Raising a lower bound with batches of operators: 8 electrons in 7 orbitals of isopropylamine with its C2–H8 bond stretched to 2.75 Å

Isopropylamine (C₃H₉N, SMILES CC(C)N, with its heavy atoms numbered from the left), with its C2–H8 bond stretched from 1.10 to 2.75 Å. Bond lengths in Å: C2–C3 1.53; C2–N 1.46. We keep 8 electrons in 7 localized RHF/6-31G* orbitals, and freeze the other 26. Filled in the mean field: 1 = σ(C2–N), 2 = σ(C2–C3), 3 = sp(N), 4 = σ(C2–H8). Empty: 5 = σ*(C2–H8), 6 = σ*(C2–C3), 7 = σ*(C2–N).

Let a_p and b_p remove an up and a down electron from orbital p, and E_pq = a_p†a_q + b_p†b_q. Then H = Σ h_pq E_pq + ½ Σ (pq|rs) (E_pq E_rs − δ_qr E_ps) is defined by these rounded integrals, with h_pq = h_qp and (pq|rs) = (qp|rs) = (rs|pq). Any others are set to zero. That can drop small repulsion integrals, apart from their mean field, which we add to h. With that and the rounding, this H is only a model of the active space. Energies are in millihartree.
h11 = −3916, h22 = −3281, h33 = −3107, h44 = −2115, h55 = −2536, h66 = −2326, h77 = −2921, h12 = −126, h13 = −98, h14 = −22, h15 = 8, h17 = 29, h23 = 88, h24 = −11, h25 = 14, h26 = −360, h27 = −108, h34 = −90, h35 = 31, h36 = 11, h37 = 95, h45 = −546, h46 = −49, h47 = −97, h56 = 27, h57 = −26, h67 = −76
(11|11) = 759, (11|22) = 393, (11|33) = 520, (11|44) = 259, (11|55) = 396, (11|66) = 390, (11|77) = 677, (22|22) = 707, (22|33) = 254, (22|44) = 268, (22|55) = 398, (22|66) = 629, (22|77) = 423, (33|33) = 699, (33|44) = 201, (33|55) = 272, (33|66) = 255, (33|77) = 503, (44|44) = 399, (44|55) = 372, (44|66) = 261, (44|77) = 268, (55|55) = 459, (55|66) = 388, (55|77) = 416, (66|66) = 613, (66|77) = 419, (77|77) = 664
(12|12) = 12, (13|13) = 37, (15|15) = 18, (16|16) = 14, (17|17) = 169, (24|24) = 14, (25|25) = 26, (26|26) = 151, (27|27) = 21, (35|35) = 13, (37|37) = 30, (45|45) = 148, (46|46) = 13, (47|47) = 10, (56|56) = 26, (57|57) = 27, (67|67) = 23
(11|12) = 17, (11|13) = 11, (11|15) = −10, (11|16) = −10, (11|17) = −37, (11|23) = −18, (11|25) = −13, (11|26) = 90, (11|27) = 36, (11|34) = 16, (11|35) = −15, (11|37) = −31, (11|45) = 123, (11|47) = 31, (11|56) = −32, (11|67) = 13, (22|13) = −19, (22|15) = −11, (22|16) = 26, (22|17) = 90, (22|24) = −16, (22|25) = −17, (22|26) = 23, (22|34) = 15, (22|35) = 20, (22|36) = −22, (22|37) = −23, (22|45) = 127, (22|46) = 39, (22|56) = −20, (22|57) = −25, (33|13) = 35, (33|16) = −15, (33|17) = −131, (33|26) = 37, (33|27) = 24, (33|35) = −61, (33|36) = 33, (33|45) = 61, (33|47) = 24, (33|56) = −20, (33|67) = 12, (44|15) = 12, (44|17) = 38, (44|24) = 15, (44|25) = 15, (44|26) = 42, (44|35) = 18, (44|45) = −50, (44|46) = −12, (44|56) = 20, (44|57) = 17, (55|12) = 10, (55|14) = 10, (55|17) = 78, (55|24) = 12, (55|26) = 91, (55|35) = 22, (55|37) = −17, (55|45) = 62, (55|67) = −11, (66|13) = −14, (66|16) = 20, (66|17) = 89, (66|24) = −13, (66|25) = −11, (66|34) = 14, (66|35) = 18, (66|36) = −21, (66|37) = −21, (66|45) = 121, (66|46) = 36, (66|56) = −20, (66|57) = −20, (77|12) = 12, (77|16) = −10, (77|17) = −13, (77|23) = −13, (77|26) = 104, (77|27) = 24, (77|34) = 15, (77|35) = −13, (77|37) = −25, (77|45) = 132, (77|47) = 28, (77|56) = −29, (77|57) = −10
(12|17) = 12, (12|26) = 12, (12|27) = 13, (12|67) = 12, (13|17) = −13, (13|37) = −24, (13|57) = 12, (14|15) = 11, (14|17) = 13, (14|57) = 12, (15|25) = 11, (15|47) = 10, (15|57) = 19, (16|27) = 10, (16|67) = 14, (17|26) = 39, (17|35) = 32, (17|36) = −18, (17|45) = 40, (17|67) = −12, (24|25) = 17, (24|26) = 18, (24|56) = 14, (25|46) = 10, (25|56) = 23, (25|57) = 11, (26|45) = 44, (26|67) = −10, (27|67) = 19, (34|45) = 17, (45|46) = 22, (45|47) = 16, (45|56) = −16, (47|57) = 12

E₀ is the lowest energy of this finite-basis H for 8 electrons with total spin 0. ⟨H⟩ is linear in the moments γ_pq = ⟨E_pq⟩ and Γ(pq|rs) = ⟨E_pq E_rs⟩ − δ_qr γ_ps, the spin-free one- and two-electron reduced density matrices (RDMs). As H is real, we can take the state to be real, with γ_pq = γ_qp and Γ(pq|rs) = Γ(rs|pq) = Γ(qp|sr). Minimizing ⟨H⟩ over all values of the moments that meet a chosen set of necessary conditions is a semidefinite program, and gives a lower bound (the variational 2-RDM method, or bootstrap).

Our operators are the excitations E_pq, the triplet excitations M_pq = √6 b_p†a_q, the singlet pairs S_pq = b_q a_p + b_p a_q, the triplet pairs T_pq = √6 a_q a_p, the hole pairs S† and T†, and c_p = √2 a_p and c†. The square roots only clear fractions. Averaging a state over all directions of its spin leaves γ and Γ unchanged, so we always do so, for trial states too. Then γ and Γ determine the averages of our operators' products.

The N-representability conditions that we impose are:
- Sum rules, two for the number of electrons and one for the total spin: Σ γ_pp = 8, Σ_r Γ(pq|rr) = 7γ_pq and Σ_r Γ(pr|rq) = −2γ_pq.
- Box bounds: 0 ≤ γ_pp ≤ 2, 0 ≤ Γ(pp|qq) ≤ 4, and any other γ is within ±1 and Γ within ±2.
- ⟨A†A⟩ ≥ 0 for each single operator A above.
- The square O†O has ⟨O†O⟩ ≥ 0 for every real combination O of the operators in a chosen basis, so that their moment matrix ⟨A†B⟩ is positive semidefinite. It has a block for each type of operator, and the constant 1 counts as type E. Complete blocks give the P (S, T), Q (S†, T†) and G (E, M) conditions.

This H is small enough to diagonalize, so we do that first. To make a trial state, we take the main kets of the exact lowest state, and optimize and round their amplitudes. This trial state, which we don't normalize, gives an upper bound. In its kets, pq creates the singlet pair a_p†b_q† + a_q†b_p†, and pp creates a_p†b_p†.
ψ = 200|11 22 33 44⟩ − 72|11 22 33 55⟩ + 23|11 22 33 45⟩ − 16|11 33 44 66⟩ − 16|22 33 44 77⟩ − 14|11 22 33 56⟩ − 9|11 22 33 57⟩ + 6|11 33 55 66⟩ + 6|22 33 55 77⟩ − 5|11 22 34 55⟩ + 4|11 22 33 46⟩ + 4|11 22 33 47⟩ + 4|11 24 33 56⟩ + 4|14 22 33 57⟩ − 4|17 22 35 44⟩ − 3|11 22 33 66⟩ − 3|11 22 44 77⟩ − 3|11 26 33 44⟩ + 3|11 26 33 55⟩ − 2|11 22 33 67⟩ − 2|11 22 37 55⟩ − 2|11 26 33 45⟩ − 2|11 33 45 66⟩ + 2|12 33 44 67⟩ + 2|17 22 33 55⟩ − 2|17 26 33 44⟩ − 2|22 33 45 77⟩ − |11 22 34 57⟩ + |17 22 34 55⟩ + |17 22 36 44⟩ − |17 22 36 55⟩ + |17 26 33 55⟩ + |22 33 56 77⟩ + |33 44 66 77⟩
Its energy is U ≈ −14915.644, and its correlation energy, counted from its first ket, is 96. The orbitals hold 1.98, 1.98, 2.00, 1.73, 0.26, 0.03 and 0.02 electrons. By the gap we mean U minus the lower bound, and by a gain or loss a rise or fall of the lower bound. We also solve with complete blocks beforehand, and use that bound and E₀ to judge our progress and decide when to stop.

We start from the 122 operators that come nearest to annihilating ψ, and add 14 by a quick search that, after each solve, takes the candidate with the highest estimated gain per operator. That gives this basis:
Block E: all but the constant, E11, E22, E33, E41, E42, E43, E44, E51, E52, E53, E63, E64, E65, E72, E73, E74 and E75
Block M: all but M41, M42, M43, M51, M52, M53, M61, M62, M63, M64, M65, M71, M72, M73, M74 and M75
Block S: all but S11, S12, S13, S14, S15, S22, S23, S24, S25, S33, S34 and S35
Block S†: all but S46†, S47†, S56†, S57†, S66† and S67†
Block T: all but T12, T13, T14, T15, T23, T24, T25, T34 and T35
Block T†: all but T46†, T47†, T56†, T57† and T67†
Block c: c6, c7
Block c†: c1†, c2†, c3†
The bound is then −15030.5.

For a large molecule, one solve for each operator is too slow, so here we add batches of up to 8. A candidate is an operator or small group that would give its block a negative eigenvalue at the minimizer, and its square is that of the lowest eigenvector. In each round we shortlist up to 80 candidates, by cheap estimates that use ψ. Choices are made before rounding, and ties or very near ties are broken arbitrarily. Gains, losses and computed bounds follow from the rounded gaps, so a very small gain or loss shows as zero. Moments, matrix entries, weights and other diagnostics are each rounded from unrounded values, so they can disagree in the last digits, or show as zero when small. Numbers are computed in floating point unless they are called proved. Proved bounds are rounded outwards, and the windows between them come from the printed numbers, as do percentages. By the minimizer we mean the optimal moments, taken near their analytic centre if they aren't unique.

If a square averages to −v at the minimizer, forcing it up to zero should raise the bound by about kv²/2, where k is its stiffness. A new operator often gains more than that, since it allows other squares too. One extra solve gives the stiffness of every square: 1/k = gᵀ(∇²Φ)⁻¹g, where g is the gradient of that average with respect to the independent moments, and Φ = −μ Σ log det is the interior-point solver's barrier, summed over the blocks and scalar inequalities, at the central path's point with μ = gap/200.

Candidates can overlap, if they push the minimizer the same way. With C_ij = g_iᵀ(∇²Φ)⁻¹g_j, the overlap of two is C_ij/√(C_ii C_jj), and a batch's joint estimate is the maximum of w·v − wᵀCw/2 over weights w ≥ 0. We fill batches in several ways: by violation per operator, by estimate per operator, by whatever adds most to the joint estimate per operator, and by estimate within each of the two most promising blocks, if that gives a full batch that is new. To offset the factors √6, we divide the violations in blocks M, T and T† by 3 before comparing them. We then solve again for each batch and keep the best. The gains of single candidates and pairs are shown only for comparison, and the pairs are mostly those with the lowest and highest overlaps.

The dual solution is a certificate: it writes ⟨H⟩ as the bound plus nonnegative terms, such as weighted squares. A term's slack is its value in ψ, so the slacks add up to the gap and show where the bound, or ψ, falls short. In a tight certificate, an operator's square can therefore have a large weight only if the operator nearly annihilates ψ. A certificate's split into squares isn't unique, so squares that we quote in different places can come from different splits.

Round 1. The gap is 114.9.
Slack in each block or other part of the certificate, leaving out any that rounds to zero: E 62, M 25, S 3, S† 19, T 3, T† 3.
Terms with most slack, taking at most one from each block: the square of E17 + 0.83 E26 + 0.64 E35 + 0.45 E71 + … with weight 95 has 25; the square of M46 + 0.77 M26 + 0.71 M17 + 0.44 M47 + … with weight 23 has 19.
The off-diagonal moments that lower the minimizer's energy most, relative to ψ, are γ45 = 0.17 (0.12 in ψ; coefficient −1092 in ⟨H⟩, counting every term with this moment), Γ(26|26) = −0.48 (−0.16 in ψ; coefficient 151 in ⟨H⟩) and Γ(17|35) = −0.60 (−0.07 in ψ; coefficient 64 in ⟨H⟩).
The candidates in any of the batches:
add | lowest eigenvector of the enlarged matrix | eigenvalue −v | eigenvector's square in ψ | k | kv²/2 | gain
1 | 0.5 E45 + 0.4 E36 − 0.3 E26 − 0.3 + … | −0.059 | 0.043 | 480 | 0.8 | 1.9
E11 | 0.5 E45 − 0.5 E26 + 0.4 E36 − 0.2 E11 + … | −0.070 | 0.065 | 360 | 0.9 | 2.5
E22, E33 | 0.5 E33 − 0.5 E22 − 0.3 E66 − 0.3 E17 + … | −0.28 | 0.043 | 280 | 11 | 33.2
E44 | 0.6 E45 − 0.4 E37 + 0.4 E36 − 0.2 E44 + … | −0.090 | 0.078 | 230 | 0.9 | 2.7
E52 | 0.7 E46 + 0.4 E56 + 0.3 E52 + 0.3 E15 + … | −0.14 | 0.16 | 52 | 0.5 | 5.2
E53 | 0.9 E17 + 0.3 E53 + 0.1 E25 + 0.1 E16 + … | −0.19 | 0.16 | 200 | 3.6 | 13.9
E74 | 0.8 E15 + 0.3 E45 + 0.2 E37 + 0.2 E74 + … | −0.062 | 0.067 | 320 | 0.6 | 1.8
M62 | 0.6 M26 + 0.4 M45 + 0.3 M17 − 0.3 M62 + … | −0.44 | 0.41 | 24 | 2.3 | 8.9
S11 | 0.8 S77 − 0.4 S37 + 0.3 S55 + 0.1 S11 + … | −0.042 | 0.031 | 280 | 0.2 | 0.8
S13 | 0.8 S57 − 0.4 S67 + 0.3 S13 + 0.2 S56 + … | −0.20 | 0.20 | 1.0 | <0.1 | 0.0
S14 | 0.9 S57 + 0.2 S14 − 0.2 S36 + 0.2 S66 + … | −0.074 | 0.090 | 260 | 0.7 | 1.7
S22 | 0.8 S66 + 0.4 S46 + 0.3 S22 + 0.1 S77 + … | −0.28 | 0.17 | 62 | 2.4 | 11.9
S35 | 0.8 S77 + 0.5 S35 − 0.2 S37 + 0.2 S55 + … | −0.26 | 0.083 | 11 | 0.4 | 1.1
S46† | 0.6 S22† + 0.6 S46† − 0.3 S11† + 0.2 S45† + … | −0.39 | 0.094 | 6.7 | 0.5 | 13.2
S56† | 0.6 S44† + 0.6 S24† + 0.4 S56† + 0.3 S55† + … | −0.28 | 0.15 | 43 | 1.7 | 15.8
S57† | 0.7 S13† + 0.5 S14† + 0.4 S57† + 0.3 S44† + … | −0.36 | 0.22 | 1.0 | 0.1 | 7.4
S66† | 0.9 S22† + 0.3 S66† − 0.2 S26† + 0.1 S44† + … | −0.27 | 0.14 | 230 | 8.4 | 16.3
T46† | 0.7 T45† + 0.5 T46† + 0.4 T25† − 0.2 T12† + … | −0.28 | 0.084 | 32 | 1.3 | 8.0
Some pairs of them:
one | other | overlap | gain from both
1 | E11 | 0.94 | 13.3
E11 | E53 | −0.02 | 16.4
S13 | S57† | 0.97 | 7.4
S46† | T46† | −0.67 | 18.9
The batches:
filled by | candidates | sum of estimates | joint estimate | gain
most violated | S46†; S57†; S56†; S22; S66†; S35; S13; E53 | 17.1 | 16 | 66.1
highest estimates | S66†; E22, E33; E53; S22; M62; S56†; T46† | 30.7 | 22 | 68.6
best joint estimate | S66†; E53; E22, E33; M62; S14; S11; S56† | 27.9 | 23 | 68.2
block E only | E22, E33; E53; E44; E11; 1; E74; E52 | 18.3 | 14 | 61.1
We keep E22, E33, E53, M62, S22, S56†, S66† and T46†. To see why E22 and E33 go together, note that E22|11 22 33 44⟩ = E33|11 22 33 44⟩. So this ket of ψ is annihilated by E22 − E33. Its square averages to 0.033 in ψ, against 4.0 for E22 alone. The new certificate has E33 in the square of E17 − 0.83 E33 + 0.78 E22 + 0.77 E66 + …, with weight 72.

Round 2. The gap is 46.3.
Slack by part: E 18.8, M 12.1, S 2.9, S† 9.1, T 0.7, T† 2.7.
Terms with most slack: the square of E17 − 0.39 E36 + 0.33 E26 + 0.29 E14 + … with weight 206 has 9; the square of M17 + 0.87 M47 + 0.76 M26 + 0.33 M46 + … with weight 28 has 7.
The candidates in any of the batches:
add | eigenvector | −v | in ψ | k | kv²/2 | gain
1 | 0.4 E17 − 0.3 E66 − 0.3 E22 + 0.6 + … | −0.011 | 0.0092 | 13000 | 0.8 | 3.3
E11 | 0.5 E11 + 0.4 E77 − 0.4 E22 + 0.3 E26 + … | −0.058 | 0.0068 | 1400 | 2.4 | 7.7
E41 | 0.6 E17 + 0.5 E57 + 0.5 E41 − 0.2 E24 + … | −0.12 | 0.056 | 110 | 0.8 | 5.0
E42 | 0.6 E26 + 0.5 E56 + 0.4 E42 − 0.3 E14 + … | −0.065 | 0.037 | 210 | 0.4 | 3.2
E44 | 0.4 E44 + 0.4 E17 − 0.4 E26 + 0.3 E37 + … | −0.047 | 0.019 | 830 | 0.9 | 3.4
E51 | 0.9 E47 + 0.3 E25 + 0.2 E51 + 0.2 E57 + … | −0.058 | 0.062 | 260 | 0.4 | 2.3
E64 | 0.6 E45 − 0.5 E27 + 0.3 E57 + 0.09 E64 + … | −0.013 | 0.014 | 1200 | 0.1 | 0.5
E74 | 0.7 E15 + 0.5 E45 + 0.2 E54 + 0.2 E74 + … | −0.056 | 0.053 | 390 | 0.6 | 2.4
E75 | 0.6 E14 + 0.5 E75 + 0.4 E37 − 0.2 E76 + … | −0.072 | 0.047 | 16 | <0.1 | 2.4
M41 | 0.7 M17 − 0.4 M41 − 0.3 M24 − 0.2 M16 + … | −0.18 | 0.20 | 7.1 | 0.1 | 1.6
M74 | 0.5 M45 + 0.5 M15 − 0.3 M26 − 0.1 M74 + … | −0.083 | 0.083 | 180 | 0.6 | 1.4
S11 | 0.8 S77 + 0.5 S47 + 0.3 S55 + 0.1 S11 + … | −0.066 | 0.032 | 580 | 1.3 | 2.1
S12 | 0.6 S55 + 0.6 S67 − 0.3 S46 + 0.2 S12 + … | −0.039 | 0.044 | 53 | <0.1 | 0.7
S14 | 0.9 S57 + 0.2 S14 − 0.2 S46 − 0.1 S17 + … | −0.054 | 0.065 | 560 | 0.8 | 1.5
S15 | 0.6 S17 − 0.5 S47 − 0.4 S15 − 0.3 S57 + … | −0.036 | 0.026 | 320 | 0.2 | 0.8
S24 | 0.8 S56 − 0.4 S67 + 0.3 S57 + 0.1 S24 + … | −0.018 | 0.013 | 770 | 0.1 | 0.2
S25 | 0.5 S67 + 0.5 S26 − 0.4 S56 − 0.4 S25 + … | −0.040 | 0.017 | 210 | 0.2 | 0.8
S34 | 0.8 S45 − 0.3 S55 − 0.3 S44 + 0.07 S34 + … | −0.0071 | 0.016 | 2200 | 0.1 | 0.2
S35 | 0.6 S77 + 0.4 S35 + 0.4 S66 − 0.4 S37 + … | −0.056 | 0.043 | 41 | 0.1 | 0.3
S46† | 0.7 S22† + 0.5 S46† − 0.2 S12† + 0.2 S45† + … | −0.14 | 0.052 | 30 | 0.3 | 3.4
S47† | 0.7 S11† + 0.5 S47† + 0.2 S15† + 0.2 S45† + … | −0.21 | 0.077 | 6.8 | 0.1 | 4.9
S57† | 0.7 S14† + 0.5 S44† + 0.3 S57† + 0.3 S13† + … | −0.14 | 0.075 | 5.1 | <0.1 | 6.6
T15 | 0.9 T17 − 0.3 T15 − 0.2 T47 − 0.2 T37 + … | −0.056 | 0.028 | 540 | 0.8 | 1.9
Some pairs of them:
one | other | overlap | gain from both
E41 | M41 | 0.87 | 5.1
E41 | M74 | 0.05 | 6.0
E51 | S57† | −0.45 | 7.6
M41 | S47† | 0.87 | 5.2
The batches:
filled by | candidates | sum of estimates | joint estimate | gain
most violated | S47†; S57†; S46†; E41; E75; E42; S11; M41 | 3.0 | 2.1 | 18.1
highest estimates | E11; S11; E44; T15; S14; 1; E41; M74 | 8.4 | 5.6 | 18.0
best joint estimate | E11; S11; E44; S14; M74; E42; T15; E74 | 7.8 | 5.9 | 19.3
block E only | E11; E44; 1; E41; E74; E42; E51; E64 | 6.4 | 4.6 | 21.2
block S only | S11; S14; S15; S25; S24; S35; S34; S12 | 2.8 | 2.5 | 8.6
We keep the constant, E11, E41, E42, E44, E51, E64 and E74. The sum E11 + E77 counts the electrons in σ(C2–N) and σ*(C2–N) together, and that number fluctuates much less than its parts: its variance is 0.0052 in ψ, against 0.029 for E11 alone. The new certificate has E11 in the square of E77 + 0.88 E11 + 0.76 E45 + 0.33 E54 − 1.57 + …, with weight 69, and its cross terms with E11 supply 131 of the coefficient 246 of Γ(11|45) in ⟨H⟩.

Round 3. The gap is 25.09.
Slack by part: E 13.4, M 4.9, S 1.0, S† 4.5, T† 1.3.
Off the diagonal, the energy is lowered most by Γ(17|17) = −0.22 (−0.16 in ψ; coefficient 169 in ⟨H⟩), Γ(26|26) = −0.20 (−0.16 in ψ; coefficient 151 in ⟨H⟩), Γ(17|36) = 0.17 (0.02 in ψ; coefficient −36 in ⟨H⟩) and Γ(22|57) = 0.13 (0.06 in ψ; coefficient −50 in ⟨H⟩).
The candidates in any of the batches:
add | eigenvector | −v | in ψ | k | kv²/2 | gain
E52 | 0.5 E15 + 0.5 E56 + 0.4 E46 + 0.08 E52 + … | −0.010 | 0.012 | 5200 | 0.26 | 0.65
E63 | 0.9 E17 + 0.2 E27 − 0.2 E26 − 0.09 E63 + … | −0.014 | 0.014 | 1100 | 0.11 | 1.88
E65 | 0.4 E27 + 0.4 E67 + 0.3 E66 − 0.3 E65 + … | −0.024 | 0.010 | 5.4 | <0.01 | 1.93
E72 | 0.7 E16 + 0.5 E27 − 0.2 E36 + 0.06 E72 + … | −0.0060 | 0.011 | 6900 | 0.12 | 0.38
E75 | 0.4 E75 − 0.3 E76 + 0.3 E37 + 0.3 E44 + … | −0.031 | 0.013 | 200 | 0.10 | 2.17
M41 | 0.6 M47 − 0.4 M36 + 0.3 M31 + 0.1 M41 + … | −0.0073 | 0.019 | 790 | 0.02 | 0.13
M51 | 0.6 M47 + 0.5 M25 + 0.4 M37 − 0.07 M51 + … | −0.014 | 0.020 | 590 | 0.06 | 0.14
M52 | 0.6 M46 + 0.3 M26 − 0.3 M57 − 0.06 M52 + … | −0.013 | 0.023 | 1100 | 0.09 | 0.23
M61 | 0.8 M37 − 0.4 M27 − 0.1 M22 + 0.06 M61 + … | −0.017 | 0.021 | 880 | 0.13 | 0.28
M65 | 0.6 M66 − 0.3 M77 − 0.3 M65 − 0.2 M55 + … | −0.028 | 0.017 | 170 | 0.07 | 0.74
M71 | 0.7 M17 + 0.4 M26 + 0.3 M45 − 0.1 M71 + … | −0.074 | 0.029 | 510 | 1.4 | 2.67
M74 | 0.6 M45 − 0.4 M25 + 0.4 M15 − 0.08 M74 + … | −0.020 | 0.026 | 360 | 0.07 | 0.23
M75 | 0.5 M37 + 0.4 M77 − 0.3 M26 − 0.3 M75 + … | −0.039 | 0.029 | 21 | 0.02 | 0.70
S11 | 0.8 S77 + 0.4 S66 + 0.2 S45 + 0.1 S11 + … | −0.028 | 0.010 | 1700 | 0.67 | 1.10
S12 | 0.7 S67 + 0.6 S55 − 0.2 S56 + 0.09 S12 + … | −0.015 | 0.015 | 640 | 0.07 | 0.17
S13 | 0.8 S67 − 0.5 S57 + 0.2 S77 − 0.09 S13 + … | −0.018 | 0.017 | 1200 | 0.19 | 0.49
S14 | 0.8 S57 − 0.5 S67 − 0.3 S56 + 0.08 S14 + … | −0.0090 | 0.011 | 2100 | 0.09 | 0.22
S15 | 0.4 S67 − 0.4 S57 + 0.4 S56 − 0.2 S15 + … | −0.0020 | 0.0092 | 600 | <0.01 | 0.01
S24 | 0.8 S56 − 0.4 S55 − 0.2 S57 + 0.07 S24 + … | −0.0083 | 0.0061 | 2400 | 0.08 | 0.19
S25 | 0.6 S26 + 0.4 S67 + 0.3 S27 − 0.3 S25 + … | −0.014 | 0.0083 | 560 | 0.05 | 0.42
S34 | 0.7 S55 − 0.5 S56 + 0.2 S57 − 0.05 S34 + … | −0.0036 | 0.0073 | 1100 | 0.01 | 0.04
S46† | 0.6 S45† + 0.5 S22† − 0.4 S44† + 0.3 S46† + … | −0.020 | 0.0082 | 100 | 0.02 | 0.84
S57† | 0.7 S44† + 0.5 S14† + 0.3 S13† + 0.2 S57† + … | −0.051 | 0.020 | 540 | 0.70 | 1.90
S67† | 0.7 S13† − 0.6 S12† − 0.1 S44† − 0.1 S67† + … | −0.025 | 0.019 | 410 | 0.13 | 1.10
T15 | 0.9 T17 − 0.3 T15 + 0.2 T16 − 0.2 T37 + … | −0.019 | 0.015 | 1200 | 0.22 | 0.47
T47† | 0.8 T45† − 0.3 T34† + 0.3 T47† + 0.2 T15† + … | −0.047 | 0.017 | 970 | 1.1 | 2.59
Some pairs of them:
one | other | overlap | gain from both
E65 | M75 | 0.80 | 2.52
M52 | S34 | 0.02 | 0.27
M65 | S67† | −0.52 | 1.80
M75 | S67† | 0.71 | 1.80
The batches:
filled by | candidates | sum of estimates | joint estimate | gain
most violated | S57†; E75; S11; S67†; M71; E65; S46†; S13 | 3.21 | 2.5 | 9.48
highest estimates | M71; T47†; S57†; S11; E52; T15; S13; E72 | 4.66 | 3.3 | 7.90
best joint estimate | M71; T47†; S11; E52; S57†; S25; M52; E63 | 4.38 | 3.6 | 9.78
block M only | M71; M61; M52; M74; M65; M51; M41; M75 | 1.86 | 1.7 | 5.03
block S only | S11; S13; S14; S24; S12; S25; S34; S15 | 1.16 | 1.1 | 3.79
We keep E52, E63, M52, M71, S11, S25, S57† and T47†.

Round 4. The gap is 15.31.
Slack by part: E 7.4, M 2.5, S 1.1, S† 3.0, T† 1.3.
The candidates in any of the batches:
add | eigenvector | −v | in ψ | k | kv²/2 | gain
E65 | 0.4 E66 − 0.4 E24 − 0.3 E44 − 0.3 E65 + … | −0.013 | 0.0065 | 2.5 | <0.01 | 1.18
E73 | 0.8 E37 − 0.4 E15 − 0.2 E17 + 0.06 E73 + … | −0.0068 | 0.0086 | 750 | 0.02 | 0.58
E75 | 0.4 E37 + 0.4 E14 − 0.4 E76 + 0.3 E75 + … | −0.017 | 0.010 | 550 | 0.08 | 0.78
M51 | 0.6 M47 + 0.4 M25 − 0.4 M45 − 0.06 M51 + … | −0.010 | 0.021 | 1100 | 0.06 | 0.12
M64 | 0.5 M45 − 0.5 M15 − 0.3 M47 − 0.05 M64 + … | −0.0078 | 0.011 | 760 | 0.02 | 0.08
M65 | 0.6 M66 − 0.3 M11 − 0.3 M77 − 0.2 M65 + … | −0.017 | 0.012 | 7.5 | <0.01 | 0.45
M75 | 0.5 M77 + 0.4 M37 − 0.3 M66 − 0.2 M75 + … | −0.025 | 0.018 | 31 | 0.01 | 0.61
S14 | 0.8 S57 − 0.4 S77 + 0.2 S45 + 0.07 S14 + … | −0.0057 | 0.0083 | 2400 | 0.04 | 0.09
S15 | 0.4 S66 + 0.4 S57 − 0.4 S16 + 0.3 S15 + … | −0.0079 | 0.0095 | 380 | 0.01 | 0.04
S24 | 0.7 S56 − 0.6 S66 + 0.2 S77 + 0.05 S24 + … | −0.0027 | 0.0039 | 4400 | 0.02 | 0.05
S33 | 0.9 S77 − 0.3 S57 + 0.2 S56 + 0.04 S33 + … | −0.0065 | 0.010 | 80 | <0.01 | 0.14
S35 | 0.7 S77 − 0.4 S57 − 0.3 S45 + 0.2 S35 + … | −0.011 | 0.013 | 60 | <0.01 | 0.12
S46† | 0.6 S45† − 0.5 S33† − 0.3 S44† + 0.3 S46† + … | −0.019 | 0.0080 | 37 | 0.01 | 0.67
S47† | 0.6 S45† + 0.5 S34† − 0.3 S23† + 0.2 S47† + … | −0.013 | 0.0091 | 6.5 | <0.01 | 0.50
T12 | 0.7 T45 − 0.6 T67 − 0.2 T46 + 0.008 T12 + … | −0.00039 | 0.0086 | 140 | <0.01 | 0.00
T13 | 0.7 T45 − 0.6 T67 + 0.2 T57 − 0.012 T13 + … | −0.00063 | 0.0087 | 150 | <0.01 | 0.00
T14 | 0.7 T45 − 0.6 T67 − 0.2 T46 − 0.006 T14 + … | −0.00017 | 0.0089 | 140 | <0.01 | 0.00
T15 | 0.9 T17 + 0.3 T16 − 0.2 T15 + 0.2 T45 + … | −0.0068 | 0.010 | 1600 | 0.04 | 0.07
T24 | 0.7 T45 − 0.6 T67 − 0.2 T46 − 0.001 T24 + … | −0.0000071 | 0.0089 | 140 | <0.01 | 0.00
T25 | 0.9 T26 − 0.2 T25 − 0.2 T46 + 0.2 T27 + … | −0.0076 | 0.0075 | 1900 | 0.05 | 0.12
T34 | 0.7 T45 − 0.6 T67 − 0.2 T46 + 0.006 T34 + … | −0.00021 | 0.0090 | 140 | <0.01 | 0.00
T35 | 0.7 T45 − 0.6 T67 − 0.2 T46 − 0.014 T35 + … | −0.000056 | 0.0086 | 67 | <0.01 | 0.00
Some pairs of them:
one | other | overlap | gain from both
E65 | M65 | −0.99 | 1.71
S24 | S33 | 0.03 | 0.20
T12 | T14 | 1.00 | 0.00
T12 | T24 | 1.00 | 0.00
The batches:
filled by | candidates | sum of estimates | joint estimate | gain
most violated | S46†; E75; S47†; E65; S35; M75; S15; E73 | 0.13 | 0.11 | 3.80
highest estimates | E75; T25; M51; S14; T15; M64; E73; S24 | 0.33 | 0.27 | 1.85
best joint estimate | E75; M51; S14; T25; T15; E73; S33; M65 | 0.29 | 0.48 | 2.05
block T only | T25; T15; T13; T12; T34; T14; T35; T24 | 0.09 | 0.11 | 0.43
We keep E65, E73, E75, M75, S15, S35, S46† and S47†.

With 32 operators added, the bound is −14927.15 and the gap is 11.51. We stop here, because little is left to gain in this way.

To judge what completing one block would gain, we can add up kv²/2 over the negative eigenvectors that it would have at the last minimizer:
block | lowest eigenvalue | Σ kv²/2 | gain
E | −0.0028 | 0.04 | 0.20
M | −0.020 | 0.28 | 1.04
S | −0.0071 | 0.11 | 0.39
S† | −0.0033 | 0.06 | 0.12
T | −0.0051 | 0.08 | 0.17
T† | −0.0027 | 0.02 | 0.10
Completing every block, which gives all of P, Q and G, would leave a gap of 9.93. Adding the T1 and T2 conditions as well, ⟨O†O + OO†⟩ ≥ 0 for every cubic O, would leave 2.736.

The sum-of-squares certificate for the conditions that we chose, rounded to rational numbers and verified in exact arithmetic, proves E₀ ≥ −14927.16. These are some of its main squares:
weight | operator | slack
461 | E17 + 0.35 E22 + 0.33 E66 − 1.33 + … | 1.1
353 | E26 − 0.19 E66 + 0.14 E77 + 0.14 + … | 0.7
197 | E22 + 0.98 E66 − 0.22 E21 − 2.01 + … | 0.5
77 | M26 + 0.24 M17 + 0.14 M22 − 0.11 M25 + … | 0.3
68 | E45 + 0.7 E77 + 0.65 E11 − 0.53 E44 + … | 0.4
60 | S44† − 0.6 S45† + 0.3 S55† + 0.13 S35† + … | 0.2
Since E17 puts an electron into the nearly full σ(C2–N), it nearly annihilates ψ, and its square averages to only 0.018 there.
Since E26 puts an electron into the nearly full σ(C2–C3), it nearly annihilates ψ, and its square averages to only 0.018 there.
The sum E11 + E77 counts the electrons in σ(C2–N) and σ*(C2–N) together, and that number fluctuates much less than its parts: its variance is 0.0052 in ψ, against 0.034 for E77 alone.

With the trial state, we have proved −14927.16 ≤ E₀ ≤ −14915.64, a window of 11.52, or 12% of ψ's correlation energy. Our earlier diagonalization gave E₀ ≈ −14918.22, so the lower bound is off by 8.94 and the upper by 2.58.